¹⁰B in Elliott's model with spin–orbit coupling and pairing: Casimir bounds

¹⁰B is modelled as three protons and three neutrons in the p shell, a finite basis of three oscillator orbitals, outside ⁴He. In MeV,
H = −0.2 Q·Q − Σl·s − 0.4 P,
where Q = Σ √(16π/5) r²Y₂ is Elliott's quadrupole operator within the shell (oscillator length 1), Σl·s is the spin–orbit coupling, and P is isovector pairing, which has the eigenvalue 3 on one fully coherent L = S = 0 pair. Bound the ground-state energy E.

Bounds are rounded outwards (lower ones down, upper ones up). Gaps come from the printed numbers.

E is at least the sum of the terms' separate minima, which group theory bounds. Q·Q = 4C − 3L(L + 1) ≤ 4C, with the SU(3) Casimir C = λ² + μ² + λμ + 3λ + 3μ. The orbital symmetry is a Young diagram of 6 boxes, with at most four columns (for the four spin–isospin states). Its greatest C comes from giving its rows to orbitals (n_z, n_x, n_y) in an extreme order, with λ = Σ(n_z − n_x) and μ = Σ(n_x − n_y). For [4 2],
4·(1,0,0) + 2·(0,1,0) = (4, 2, 0), so (λ, μ) = (2, 2) and C = 24.
The five diagrams are:
diagram | quanta | (λ, μ) | C | −0.8 C
[4 2] | (4, 2, 0) | (2, 2) | 24 | −19.2
[4 1 1] | 4·(1,0,0) + (0,1,0) + (0,0,1) = (4, 1, 1) | (3, 0) | 18 | −14.4
[3 3] | 3·(1,0,0) + 3·(0,1,0) = (3, 3, 0) | (0, 3) | 18 | −14.4
[3 2 1] | 3·(1,0,0) + 2·(0,1,0) + (0,0,1) = (3, 2, 1) | (1, 1) | 9 | −7.2
[2 2 2] | 2·(1,0,0) + 2·(0,1,0) + 2·(0,0,1) = (2, 2, 2) | (0, 0) | 0 | 0

Next, l·s is 1/2 in p3/2 and −1 in p1/2. Filling in that order with protons and with neutrons, Σl·s ≤ 2·[3·(1/2)] = 3. The SO(5) quasi-spin Casimir gives P = (6 − v)(12 − v)/8 + [t(t + 1) − T(T + 1)]/2, when v nucleons of isospin t are unpaired. For T ≥ 0, its greatest values are 8 at (v, t, T) = (0, 0, 1), 5 at (2, 0, 0), 5 at (2, 1, 1), 3 at (0, 0, 3) and 3 at (2, 1, 2). Together, E ≥ −19.2 − 1·3 − 0.4·8 = −25.4 MeV.

The density-matrix conditions DQG (⟨O†O⟩ ≥ 0 for O quadratic in the nucleon operators) and T1, T2 (⟨O†O + OO†⟩ ≥ 0 for cubic O) treat the terms together. The caps Q·Q ≤ 96, Σl·s ≤ 3 and P ≤ 8 can be added to them. Gaps to the best upper bound are shares of the quadrupole energy's cap, 19.2 MeV, and the relaxations' means are uncertified.
method | bound | gap | ⟨Q·Q⟩ | ⟨Σl·s⟩ | ⟨P⟩ | time
separate minima | ≥ −25.40 | 15% | – | – | – | –
DQG | ≥ −29.10 | 34% | 124.66 | 0.58 | 8.95 | 30 ms
DQG, caps | ≥ −24.70 | 11% | 96.00 | 2.44 | 7.63 | 40 ms
DQG, T1, T2 | ≥ −23.27 | 3.7% | 94.51 | 1.39 | 7.43 | 90 ms
DQG, T1, T2, caps | ≥ −23.27 | 3.7% | 94.51 | 1.39 | 7.43 | 90 ms
Hartree–Fock | ≤ −16.35 | – | 69.32 | 1.09 | 3.50 | 90 ms
diagonalization | ≤ −22.56 | – | 94.03 | 0.85 | 7.28 | 10 ms

The DQG optimum exceeds Q·Q's cap by 28.66 and P's cap by 0.95. Adding one cap alone raises its bound to −24.70 for Q·Q and −28.73 for P, and the other changes nothing to these digits. With T1 and T2, the caps add nothing to these digits. In the best trial state, the terms fall short of their caps by 0.2·(96 − 94.03) ≈ 0.39 MeV (Q·Q), 1·(3 − 0.85) ≈ 2.15 MeV (Σl·s) and 0.4·(8 − 7.28) ≈ 0.29 MeV (P). In all, −23.27 ≤ E ≤ −22.56 MeV, with the lower bound from the row for DQG, T1 and T2, whose own certificate isn't printed. Any other diagram raises the separate minima by at least 4.8, and E is at most 2.84 above them, so the ground state has weight at least 1 − 2.84/4.8 ≥ 0.40 in [4 2].